The ground-state spin of Ni₆Cr₂ as an 8-site fragment of the face-centred cubic lattice

Sites 1, 3 are Cr³⁺ (s = 3/2); sites 2, 4…8 are Ni²⁺ (s = 1). H = Σ J Sᵢ·Sⱼ over 11 bonds (model values, cm⁻¹):
J = 10 on 2–5, 5–6, 5–7, 5–8, 6–7, 6–8, 7–8
J = 8 on 1–4, 3–4, 3–6
J = 6 on 1–3
Without diagonalizing, which total spin from 0 to 9 has the least energy E(S)? M is the total Sᶻ.

Bounds are rounded outwards (lower ones down, upper ones up). Differences and the percentage come from the printed bounds.

Lieb–Mattis fails on the loop 1–3–4–1, with its 3 antiferromagnetic bonds. A best collinear state turns 3, 5, 7 down and frustrates 1–4, 5–7, 6–8, for an energy −119.5 + 2×32 = −55.5 and |M| = 2. Others tie with it at |M| = 0.

S(A) sums the spins on the sites A, and a ⊗ b → c gives the sizes of two spins and of their sum. In a coupled state Sᵢ acts as gᵢS(A) (projection theorem), with g = 1 at first. Joining A to B adds the energy K times the product S(A)·S(B), where K = Σ J gᵢgⱼ over the bonds between them:
  Align S(2,6) to 2: g = 1/2.
  S₇ with S₈, 1 ⊗ 1 → 0: product (0 − 2 − 2)/2 = −2, K = 10, energy −20.
  S₁ with S₄, 3/2 ⊗ 1 → 3/2: product (3.75 − 3.75 − 2)/2 = −1, K = 8, energy −8; g scales by (3.75 − 1)/3.75 = 11/15 and 4/15.
  S(2,6) with S₅, 2 ⊗ 1 → 1: product (2 − 6 − 2)/2 = −3, K = 2×10×(1/2) = 10, energy −30; g scales by (6 − 3)/2 = 3/2 and −1/2.
  S(1,4) with S(2,5,6), 3/2 ⊗ 1 → 5/2: product (8.75 − 3.75 − 2)/2 = 1.5, K = 0, energy 0; g scales by (3.75 + 1.5)/8.75 = 3/5 and 2/5.
  S(1,2,4,5,6) with S₃, 5/2 ⊗ 3/2 → 1: product (2 − 8.75 − 3.75)/2 = −5.25, K = 6×(11/25) + 8×(4/25) + 8×(3/10) = 6.32, energy −33.18.
So min E ≤ −20 − 8 − 30 − 33.18 = −91.18, with S = 1 carried by S(1…6). A matrix-product state certifies E(1) ≤ −93.746. Any sector with a lower bound above that is out.

Split H − 15M into solvable pieces, whose minima add up to a lower bound. M′ is a piece's own M:
  2 S₁·S₄ − 3M′ is least at 3/2 ⊗ 1 → 1/2: 2×(−2.5) − 3×(1/2) = −6.5
  8 S₂·S₅ − 4M′ is least at 1 ⊗ 1 → 0: 8×(−2) − 4×0 = −16
  4 S₃·S₆ − 3M′ is least at 3/2 ⊗ 1 → 1/2: 4×(−2.5) − 3×(1/2) = −11.5
  2 S₃·S(4,6) is least at 3/2 ⊗ 2 → 1/2: 2×(−4.5) = −9
  2 S₅·S(2,7,8) − 3M′ is least at 1 ⊗ 3 → 2: 2×(−4) − 3×2 = −14
  2 S₆·S(3,5) is least at 1 ⊗ 5/2 → 3/2: 2×(−3.5) = −7
  3 S(1,3,4)² − 12M′ is least at spin 1: 3×2 − 12×1 = −6
  S(6,7,8)² − 4M′ is least at spin 1: 2 − 4×1 = −2
  4 S(5,6,7,8)² − 8M′ is least at spin 0: 4×0 − 8×0 = 0
Bonds in several pieces get their full J: 6 + 2 = 8 on 1–4, 3–4; 8 + 2 = 10 on 2–5, 5–6, 5–7, 6–7, 7–8; 4 + 2×2 = 8 on 3–6. The pieces' fields total 12 + 3 = 15 on 1, 3, 4; 4 + 3 = 7 on 2; 8 + 4 + 3 = 15 on 5, 6, 7, 8. The field missing on single spins costs at most 8×1 = 8. Subtract the squares' s(s+1) terms, 66.5. The sum is −6.5 − 16 − 11.5 − 9 − 14 − 7 − 6 − 2 − 8 − 66.5 = −146.5, so at M = S, E(S) ≥ −146.5 + 15S. That reaches −93.746 at S ≈ 3.52, and excludes S ≥ 4.

A moment bound minimizes ⟨H⟩ requiring only ⟨O†O⟩ ≥ 0 for spin polynomials O of a given degree (at degree 3, scalars and vectors on connected sites), and that S² acts as S(S+1) in the moments used. Optimality adds two facts about a sector's lowest state: ⟨[H, Sᵢ·Sⱼ×Sₖ]⟩ = 0, and ⟨[O, [H, O]]⟩ ≥ 0 for O = Σ c Sᵢ·Sⱼ. Certified bounds on E(S) (costs are for S = 1), with a dash where one wasn't run:
S | multiplets | degree 1 (22 moments, <0.1 s) ≥ | degree 2 (296, 0.2 s) ≥ | + optimality (296, 0.4 s) ≥ | + degree 3 (845, 1 s) ≥ | trial ≤
0 | 120 | −113.409 | −95.605 | −95.368 | −93.865 | −93.480
1 | 316 | −115.076 | −95.125 | −94.910 | −93.943 | −93.746
2 | 405 | −114.480 | −91.274 | −91.023 | −89.862 | −89.378
3 | 379 | −110.046 | −83.224 | – | – | –
The spins not listed are already excluded.

Degree 1 removes none; degree 2 removes S = 2 and 3; optimality removes none; degree 3 removes none. E(1) is enclosed to 0.197 cm⁻¹ (0.21% of 93.746). The bounds don't decide between S = 0 and 1. The trial energy for S = 0 is 0.266 cm⁻¹ above that for 1, and E(0) is enclosed to 0.385.

Uncertified mean ⟨Sᶻᵢ⟩ at M = S = 1 in the last relaxation (trial state in brackets): 0.86 (0.92) on {1}, 0.56 (0.58) on {2}, −0.38 (−0.61) on {3}, −0.12 (0.02) on {4}, −0.38 (−0.39) on {5}, 0.31 (0.49) on {6}, 0.07 (0.00) on {7,8}. Over all sites they add up to M, apart from rounding.